Weighted clusters for the spin-1/2 ring-exchange model on a partly diamond-decorated martini lattice, J = (1, 1, 1, 1), K = 0.5

Spins 1/2 sit on the infinite martini lattice with each bond of one kind replaced by a bonded pair of sites, each joined to both its ends. Its 2D cell has ten sites (A, B1 to B3, C1 to C6), and C1(1,0) is C1 shifted by (1,0) cells. Each cell's 18 bonds form four symmetry classes:
class 1, J₁ = 1: B1–B2, B1–B3, B2–B3 (original bonds, making triangles)
class 2, J₂ = 1: B1–C4, B1–C5, B2–C1, B2–C3, B3–C2, B3–C6 (making three-site paths)
class 3, J₃ = 1: A–C1(1,0), A–C2, A–C3(1,0), A–C4(0,1), A–C5(0,1), A–C6 (making six-arm stars)
class 4, J₄ = 1: C1–C3, C2–C6, C4–C5 (making dimers)
H = Σ J Sᵢ·Sⱼ + K Σ R counts each bond once, with K = 0.5 and ħ = 1. Each cell has a term R on the rings A–C1(1,0)–B2(1,0)–C3(1,0), A–C2–B3–C6 and A–C4(0,1)–B1(0,1)–C5(0,1). It is the cyclic permutation of the four spins plus its inverse. Bound the ground-state energy per site, e.

Bounds are rounded outwards (lower ones down, upper ones up), and a tiny safety margin can shift even round values. Gaps and percentages come from the printed numbers.

Let c₁, c₂, c₃, c₄ be the means of ⟨S·S⟩ over each class and r that of ⟨R⟩ over the rings. Then e = 0.3 c₁ + 0.6 c₂ + 0.6 c₃ + 0.3 c₄ + 0.15 r. One bond has S·S = −3/4, 1/4 at total spin 0, 1, with levels −0.75, 0.25. R lies between −2 and 2. Term by term, e ≥ −(9/5) × 0.75 − (3/10) × 1 = −1.6500.

Any state bounds e from above. These repeat a unit along the given cell vectors, perhaps with commuting or disjoint gates on top, so that interval arithmetic can evaluate them on the infinite lattice.
optimized unit | repeated by | e ≤
20 unentangled spins | (1,0) (1,−2) | −0.25 + 10⁻⁶
one 10-site cluster | (1,0) (0,1) | −0.4530
one 10-site cluster joined by one 4-site gate | (1,0) (0,1) | −0.4647

For Anderson's cluster bound, spread one cell's total couplings, 3 for c₁, 6 for c₂, 6 for c₃, 3 for c₄ and 1.5 for r, over the matching terms in a cluster, to make an operator W. Averaged over its symmetry copies, ⟨W⟩ = 10e in the ground state, so e ≥ λ/10 for its lowest eigenvalue λ. The weights can be tuned, and other terms added with weights that cancel over equivalent places, since neither changes that average. These are six of 38 clusters tried with tuned weights, each the best trade-off of bound and simplicity in its size range, except V, picked as a weaker contrast:
I, B1 with its four neighbours and one further site: B1, C4, C5, A(0,−1), B2, B3
II, a triangle with its three neighbours and three further sites: B2, C1, C3, A(−1,0), B1, B3, C4(−1,1), C5(−1,1), B1(−1,1)
III, a triangle with its three neighbours and five further sites: B2, C1, C3, A(−1,0), B1, B3, C4(−1,1), C5(−1,1), B1(−1,1), C2(−1,0), C6(−1,0)
IV, B1 with its four neighbours and seven further sites: B1, C4, C5, A(0,−1), B2, B3, C2(0,−1), C6(0,−1), C1(1,−1), C3(1,−1), B3(0,−1), B2(1,−1)
V, a class-1 triangle with its six neighbours and three further sites: B1, B2, B3, C1, C2, C3, C4, C5, C6, A, A(−1,0), A(0,−1)
VI, A with its six neighbours and nine further sites: A, C2, C6, C1(1,0), C3(1,0), C4(0,1), C5(0,1), B3, B1(0,1), B2(1,0), B1, B2, B1(1,0), B2(0,1), B3(1,0), B3(0,1)

The table has certified lower bounds on e, with the number of free weights in brackets. The gap is from a row's best bound to the best trial state's energy, relative to 0.5022, that state's depth below the infinite-temperature energy 0.0375.
cluster | sites | bonds by class | equal weights | tuned weights | added pair terms | added four-site terms | gap | seconds
I | 6 | 3+2+2+1 | −0.6001 | −0.5761 (1) | none free | none free | 22% | <0.1
II | 9 | 3+4+4+2 | −0.5521 | −0.5250 (6) | −0.5218 (10) | −0.5203 (44) | 11% | 0.3
III | 11 | 3+4+6+3 | −0.6298 | −0.5250 (8) | −0.5188 (20) | not run | 11% | 0.6
IV | 12 | 3+6+6+3 | −0.5278 | −0.5089 (5) | −0.5047 (11) | −0.5043 (121) | 7.9% | 2
V | 12 | 3+6+6+3 | −0.5581 | none free | none free | none free | 19% | 0.2
VI | 16 | 9+6+6+3 | −0.5278 | −0.4987 (1) | none free | not run | 6.8% | 16
On VI, tuned weights close 46% of the gap from −0.5278 and added pair terms none. The 11 sites of III beat the 12 of V by 0.0393.

Number the sites of VI from 1 to 16. Each row's terms share its weight evenly.
for | terms | equal weight | mean in a ground state of that W | tuned weight
c₁ | 8–11, 8–12, 9–14, 9–16, 10–13, 10–15 | 2 | 0.000 | 2.42
c₁ | 11–12, 13–15, 14–16 | 1 | −0.750 | 0.58
c₂ | 2–8, 3–8, 4–10, 5–10, 6–9, 7–9 | 6 | −0.402 | 6
c₃ | 1–2, 1–3, 1–4, 1–5, 1–6, 1–7 | 6 | −0.099 | 6
c₄ | 2–3, 4–5, 6–7 | 3 | 0.250 | 3
r | 1–2–8–3, 1–4–10–5, 1–6–9–7 | 1.5 | −1.513 | 1.5
Equal weights let c₁ be −0.750 on 11–12 but 0.000 on the equivalent 8–11. Tuning gives these two terms the weights 0.19 and 0.40, and both means become −0.218 in a mixture of the tuned W's lowest states. For total Sᶻ = 0, 1, 2, 3, 4, W's lowest levels are −4.9873, −4.9873, −4.9873, −4.8022, −4.6547, and no other sector goes below the least of them. With these rounded weights, interval Cholesky factorization proves W ≥ −4.9873, so e ≥ −0.4988. The table's −0.4987 comes from a separate certificate, with the weights tuned to seven decimals.

The best lower bound is the table's entry for VI with tuned weights, whose certificate isn't printed. So −0.4987 ≤ e ≤ −0.4647, which is 0.2147 to 0.2487 below the unentangled state's −0.25. Diagonalizing 20 sites with periods (1,0) (1,−2) gives an uncertified −0.4930.
uncertified mean | optimum of cluster VI | best trial state | difference × coefficient in e
c₁ | −0.2184 | −0.1210 | 0.0292
c₂ | −0.1777 | −0.2358 | −0.0349
c₃ | −0.0576 | −0.0938 | −0.0217
c₄ | −0.2816 | −0.0833 | 0.0595
r | −1.3833 | −1.3711 | 0.0018
The last column adds up to 0.0339, which differs from cluster VI's gap of 0.0340 owing to rounding.

Retuning cluster IV, without added terms, at other values of K gives these bounds, beside some of its uncertified means:
K | e ≥ | r
−0.1 | −0.4578 | 0.71
0.1 | −0.4221 | 0.43
0.3 | −0.4252 | −1.25
0.7 | −0.5963 | −1.47
0.9 | −0.6847 | −1.48
1.3 | −0.8631 | −1.50
Used as a trial state at another K, the original ground state has energy e + (0.3 r)(K − 0.5), which can't be below that row's bound. Since e ≤ −0.4647, K = 1.3 gives r ≥ (−0.8631 + 0.4647)/0.24 ≥ −1.660 and K = 0.3 gives r ≤ (−0.4252 + 0.4647)/(−0.06) ≤ −0.658.